Extinction rate of a population with splitting and gap filling

Each site of an infinite chain is empty (0) or holds a particle (1). Strings of adjacent sites change as follows:
1 → 0 at rate 1
010 → 101 at rate 1
101 → 111 at rate 0.75
Bound the gap α above the empty state: the supremum of the rates at which the mean particle number decays exponentially from every finite start.

Bounds are rounded outwards (lower ones down, upper ones up). The percentage width comes from the printed bounds.

Let [w] count the occurrences of a pattern w, with * for any site, and let a prime denote the expected rate of change. Empty sites can be eliminated, as in [10] = [1] − [11]. Then
[1]′ = −2[11] + 0.75[1*1] + 0.25[111]
[11]′ = −2[11] + 3.5[1*1] − 3.5[111] − [1*11] − [11*1] + 2[1111]
[1*1]′ = [1] − 2[11] − 4[1*1] + 3[111] + 2[1**1] + 0.75[1*11] + 0.75[11*1] − 3.5[1111] − [1**11] + [1*111] − [11**1] + [111*1]
[111]′ = 0.75[1*1] − 3.75[111] + 1.75[1*11] + 1.75[11*1] − 3.5[1111] − 2[11*11] + 2[11111]

Lower bounds. These equations need not close. It is enough to find a combination F, at least a multiple of the particle number, with F′ ≤ −γF in every finite configuration; then α ≥ γ.
- F = [1] has F′ = −2[11] + 0.75[1*1] + 0.25[111]. On the configurations 1, 11, 101, 111, 1001, 1011, 1101, 1111, −F′/F is 0, 1.00, −0.38, 1.00, 0, 0.42, 0.42, 1.00. In general −F′ + 0.75F = 1.75[11] + 0.75[001] + [011] ≥ 0, which does not show decay.
- F = 2[1] − [11] = [1] + [01] has F′ = −2[11] − 2[1*1] + 4[111] + [1*11] + [11*1] − 2[1111]. On the configurations 1, 11, 101, 111, 1001, 1011, 1101, 1111, −F′/F is 0, 0.67, 0.50, 0.50, 0, 0.60, 0.60, 0.40. In general −F′ = [011] + [101] + [0011] + [0101] ≥ 0, which does not show decay.
- F = 50[1] − 27[11] − 13[1*1] + 12[111] = 22[1] + 15[01] + 13[001] + [011] has F′ = −13[1] − 20[11] + 4[1*1] + 23[111] − 26[1**1] + 38.25[1*11] + 38.25[11*1] − 50.5[1111] + 13[1**11] − 13[1*111] + 13[11**1] − 24[11*11] − 13[111*1] + 24[11111]. On the configurations 1, 11, 101, 111, 1001, 1011, 1101, 1111, −F′/F is 0.26, 0.63, 0.25, 0.55, 0.52, 0.39, 0.39, 0.50. In general −F′ − 0.24F = 0.12[1] + 0.6[11] + 0.88[001] + 0.26[011] + 1.25[0011] + 13[1001] + 12.25[1100] + 13[00011] + 13[01001] + 2[01011] ≥ 0, so α ≥ 0.24.

Upper bounds. Ending the process once its particles span more than 3 sites only speeds the decay. The shapes 1, 11, 101, 111 then have the generator G = [[−2,0,1,0], [2,−2,0,0], [2,0,−4.75,0.75], [0,2,1,−3]]. The vector f = (4, 8, 4, 10) has −Gf = (4, 8, 3.5, 10) ≤ 1.00f, so α ≤ 1.00. Widths 2, 4, 6, 9, 12 with f optimized give 2.00, 0.629, 0.454, 0.404, 0.3930 (the last in 4 s).

An F with F′ ≥ −γF likewise gives α ≤ γ. Linear programs over the patterns up to each length, verified in integers, give:
length | α ≥ | α ≤ | seconds
1 | fails (≈ −0.75) | 1.00 | 0.2
2 | none | 0.732 | 0.2
3 | 0.259 | 0.592 | 0.2
4 | 0.321 | 0.490 | 0.2
5 | 0.375 | 0.442 | 0.3
6 | 0.3869 | 0.417 | 0.7
8 | 0.3899 | 0.3983 | 11

So 0.3899 ≤ α ≤ 0.3930, a width of 0.79% of the upper bound. Of the lengths tried, 3 is the first to prove exponential extinction.